Onsager's bound for Ts

In atomic units and in the continuum, 117 electrons around a fixed charge 117 have H = Σ (pᵢ²/2 − 117/rᵢ) + Σ 1/rᵢⱼ, with 6786 pairs. Bound the lowest energy E.

Final and intermediate bounds are rounded outwards (lower ones down, upper ones up), with their coefficients rounded in the safe direction. Gaps and percentages come from the printed numbers.

1. Bare shells. The repulsion is positive and can be dropped. The levels −13689/(2n²), with 2n² places each, fill as 2, 8, 18, 32, 50, 7, so E ≥ −(13689/2)·(2 + 8/4 + 18/9 + 32/16 + 50/25 + 7/36) = −558207/8 ≥ −69780.

2. Screened shells. Let v = δ/(e^(δr) − 1). Lowering the centrifugal 1/r² to v² + δv makes −117v solvable (Eckart), with levels −(117/n − nδ/2)²/2 for all ℓ < n. Once n²δ ≥ 234 a level counts as 0, which is higher. Their filled sum is at least
S = −(117 − δ/2)² − 4(117/2 − δ)² − 9(39 − 3δ/2)² − 16(117/4 − 2δ)² − 25(23.4 − 5δ/2)² = −68445 + 6435δ − 979δ²/4, if δ ≥ 13/2, which unbinds n = 6 and leaves 7 of the 117 at zero energy.
A cloud with potential Q(1/r − v) turns p²/2 − 117/r into Q/117 of the screened operator plus 1 − Q/117 of the bare one, and each is filled separately.

3. Onsager's inequality. The kernel (1 − e^(−μr))/r < 1/r is positive definite, and completing its square about a potential u(r)/r with u(0) = 0 gives Σ 1/rᵢⱼ ≥ Σ u(rᵢ)/rᵢ − ½∫(u′² + u″²/μ²)dr − 117μ/2. For u = Q(1 − rv) the integral term is Q²(δ + δ³/(5μ²))(15 − π²)/36, and (15 − π²)/36 < 1/7. The best μ/δ is near (4Q²/4095)^(1/3). Here and below, the rows show the best Q from a scan of integers, and a few others.
Q = 58, μ = 1.5δ: E ≥ (58/117)S − (59/117)·69780 − (3364/7 + 3364/(35·1.5²) + 117·1.5/2)δ ≥ −69120 + 2578δ − 121.4δ², at least −55460 for δ = 11.
Q = 87, μ = 1.9δ: E ≥ (29/39)S − (10/39)·69780 − (7569/7 + 7569/(35·1.9²) + 117·1.9/2)δ ≥ −68790 + 3532δ − 182.0δ², at least −51660 for δ = 9.7.
Q = 117, μ = 2.4δ: E ≥ S − (13689/7 + 13689/(35·2.4²) + 117·2.4/2)δ ≥ −68450 + 4271δ − 244.8δ², at least −49830 for δ = 8.7.

4. A trial state. For this bound, take the filling 1s² 2p⁶ 2s² 3d¹⁰ 3s² 3p⁶ 4f¹⁴ 4s² 4p⁶ 4d¹⁰ 5g¹⁸ 5s² 5p⁶ 5d¹⁰ 5f¹⁴ 6h⁷, which needn't be the atom's own. Average over determinants and drop exchange. By Newton's theorem each pair repels by at most ⟨1/r⟩ of its later member, so each subshell sees a point charge Z* and can be hydrogenic. Within a nodeless one there is a further factor 1 − C(4n, 2n)/16ⁿ, at most 5/8 for 1s, 0.73 for 2p, 0.78 for 3d, 0.81 for 4f, 0.83 for 5g and 0.84 for 6h. Some combination of hydrogenic 4f and 5f is orthogonal to the 4f already chosen, and serves as 5f with energy at most −Z*²/50; likewise for 2s, 3s, 3p, 4s, 4p, 4d, 5s, 5p and 5d.
1s²: Z* = 117 − 5/16 = 116.6875, energy −2·116.6875²/2 ≤ −13615
2p⁶: Z* = 117 − 2 − 2.5·0.73 = 113.175, energy −6·113.175²/8 ≤ −9606
2s²: Z* = 117 − 8 − 0.5 = 108.5, energy −2·108.5²/8 ≤ −2943
3d¹⁰: Z* = 117 − 10 − 4.5·0.78 = 103.49, energy −10·103.49²/18 ≤ −5950
3s²: Z* = 117 − 20 − 0.5 = 96.5, energy −2·96.5²/18 ≤ −1034
3p⁶: Z* = 117 − 22 − 2.5 = 92.5, energy −6·92.5²/18 ≤ −2852
4f¹⁴: Z* = 117 − 28 − 6.5·0.81 = 83.735, energy −14·83.735²/32 ≤ −3067
4s²: Z* = 117 − 42 − 0.5 = 74.5, energy −2·74.5²/32 ≤ −346
4p⁶: Z* = 117 − 44 − 2.5 = 70.5, energy −6·70.5²/32 ≤ −931
4d¹⁰: Z* = 117 − 50 − 4.5 = 62.5, energy −10·62.5²/32 ≤ −1220
5g¹⁸: Z* = 117 − 60 − 8.5·0.83 = 49.945, energy −18·49.945²/50 ≤ −898
5s²: Z* = 117 − 78 − 0.5 = 38.5, energy −2·38.5²/50 ≤ −59
5p⁶: Z* = 117 − 80 − 2.5 = 34.5, energy −6·34.5²/50 ≤ −142
5d¹⁰: Z* = 117 − 86 − 4.5 = 26.5, energy −10·26.5²/50 ≤ −140
5f¹⁴: Z* = 117 − 96 − 6.5 = 14.5, energy −14·14.5²/50 ≤ −58
6h⁷: Z* = 117 − 110 − 3·0.84 = 4.48, energy −7·4.48²/72 ≤ −1.9
The sum is −42862.9, and rounding up, E ≤ −42860.

Result: −49830 ≤ E ≤ −42860. Relative to the trial state's total binding, 42860, the gaps are 62.8% (no repulsion) and 16.3% (Onsager). Screening with Q = 117 closes 74.1% of the first gap.

Uncertified slack: at Q = 117 and δ = 8.7 the true one-particle levels are 1s² −6345, 2s² −1240, 2p⁶ −1234, 3s² −337, 3p⁶ −331, 3d¹⁰ −318, 4s² −70, 4p⁶ −65, 4d¹⁰ −54, 4f¹⁴ −37, 5s² −1.4, with 55 left near zero. They sum to about −30005, against S ≈ −30986, so step 2 loses 981. A numerical mean field with exchange gives −45401, which is 2541 below the trial bound. That leaves 3448 of the gap 6970 to Onsager's step and that estimate's own error.

Second case. Onsager's bound for Og⁺. 117 electrons around a fixed charge 118 have H = Σ (pᵢ²/2 − 118/rᵢ) + Σ 1/rᵢⱼ, with 6786 pairs.

1. Bare shells. The levels −6962/n², with 2n² places each, fill as 2, 8, 18, 32, 50, 7, so E ≥ −6962·(2 + 8/4 + 18/9 + 32/16 + 50/25 + 7/36) ≥ −70980.

2. Screened shells. Their filled sum is at least
S = −(118 − δ/2)² − 4(59 − δ)² − 9(118/3 − 3δ/2)² − 16(59/2 − 2δ)² − 25(23.6 − 5δ/2)² = −69620 + 6490δ − 979δ²/4, if δ ≥ 59/9, which unbinds n = 6 and leaves 7 of the 117 at zero energy.

3. Onsager's inequality. The kernel (1 − e^(−μr))/r < 1/r is positive definite, and completing its square about a potential u(r)/r with u(0) = 0 gives Σ 1/rᵢⱼ ≥ Σ u(rᵢ)/rᵢ − ½∫(u′² + u″²/μ²)dr − 117μ/2. The best μ/δ is near (4Q²/4095)^(1/3).
Q = 58, μ = 1.5δ: E ≥ (29/59)S − (30/59)·70980 − (3364/7 + 3364/(35·1.5²) + 117·1.5/2)δ ≥ −70320 + 2578δ − 120.4δ², at least −56540 for δ = 11.
Q = 87, μ = 1.9δ: E ≥ (87/118)S − (31/118)·70980 − (7569/7 + 7569/(35·1.9²) + 117·1.9/2)δ ≥ −69980 + 3532δ − 180.5δ², at least −52710 for δ = 9.8.
Q = 117, μ = 2.4δ: E ≥ (117/118)S − (1/118)·70980 − (13689/7 + 13689/(35·2.4²) + 117·2.4/2)δ ≥ −69640 + 4271δ − 242.7δ², at least −50850 for δ = 8.8.
Q = 118, μ = 2.4δ: E ≥ S − (13924/7 + 13924/(35·2.4²) + 117·2.4/2)δ ≥ −69620 + 4291δ − 244.8δ², at least −50820 for δ = 8.8.

4. A trial state.
1s²: Z* = 118 − 5/16 = 117.6875, energy −2·117.6875²/2 ≤ −13850
2p⁶: Z* = 118 − 2 − 2.5·0.73 = 114.175, energy −6·114.175²/8 ≤ −9776
2s²: Z* = 118 − 8 − 0.5 = 109.5, energy −2·109.5²/8 ≤ −2997
3d¹⁰: Z* = 118 − 10 − 4.5·0.78 = 104.49, energy −10·104.49²/18 ≤ −6065
3s²: Z* = 118 − 20 − 0.5 = 97.5, energy −2·97.5²/18 ≤ −1056
3p⁶: Z* = 118 − 22 − 2.5 = 93.5, energy −6·93.5²/18 ≤ −2914
4f¹⁴: Z* = 118 − 28 − 6.5·0.81 = 84.735, energy −14·84.735²/32 ≤ −3141
4s²: Z* = 118 − 42 − 0.5 = 75.5, energy −2·75.5²/32 ≤ −356
4p⁶: Z* = 118 − 44 − 2.5 = 71.5, energy −6·71.5²/32 ≤ −958
4d¹⁰: Z* = 118 − 50 − 4.5 = 63.5, energy −10·63.5²/32 ≤ −1260
5g¹⁸: Z* = 118 − 60 − 8.5·0.83 = 50.945, energy −18·50.945²/50 ≤ −934
5s²: Z* = 118 − 78 − 0.5 = 39.5, energy −2·39.5²/50 ≤ −62
5p⁶: Z* = 118 − 80 − 2.5 = 35.5, energy −6·35.5²/50 ≤ −151
5d¹⁰: Z* = 118 − 86 − 4.5 = 27.5, energy −10·27.5²/50 ≤ −151
5f¹⁴: Z* = 118 − 96 − 6.5 = 15.5, energy −14·15.5²/50 ≤ −67
6h⁷: Z* = 118 − 110 − 3·0.84 = 5.48, energy −7·5.48²/72 ≤ −2.9
The sum is −43740.9, and rounding up, E ≤ −43740.

Result: −50820 ≤ E ≤ −43740. Relative to the trial state's total binding, 43740, the gaps are 62.3% (no repulsion) and 16.2% (Onsager). Screening with Q = 118 closes 74.0% of the first gap.

Uncertified slack: at Q = 118 and δ = 8.8 the true one-particle levels are 1s² −6452, 2s² −1260, 2p⁶ −1254, 3s² −341, 3p⁶ −335, 3d¹⁰ −323, 4s² −71, 4p⁶ −66, 4d¹⁰ −55, 4f¹⁴ −37, 5s² −1.3, with 55 left near zero. They sum to about −30479, against S ≈ −31461, so step 2 loses 982. A numerical mean field with exchange gives −46325, which is 2585 below the trial bound. That leaves 3513 of the gap 7080 to Onsager's step and that estimate's own error.

Rescaling step 1 shows that a state with kinetic energy T has a nuclear attraction of at most 2√(70980T). In the state of energy E, T = −E ≥ 43740 by the virial theorem, and the repulsion is the attraction less 2T. That falls with T here, so ⟨Σ 1/rᵢⱼ⟩ ≤ 2√(70980·43740) − 2·43740 ≤ 24000.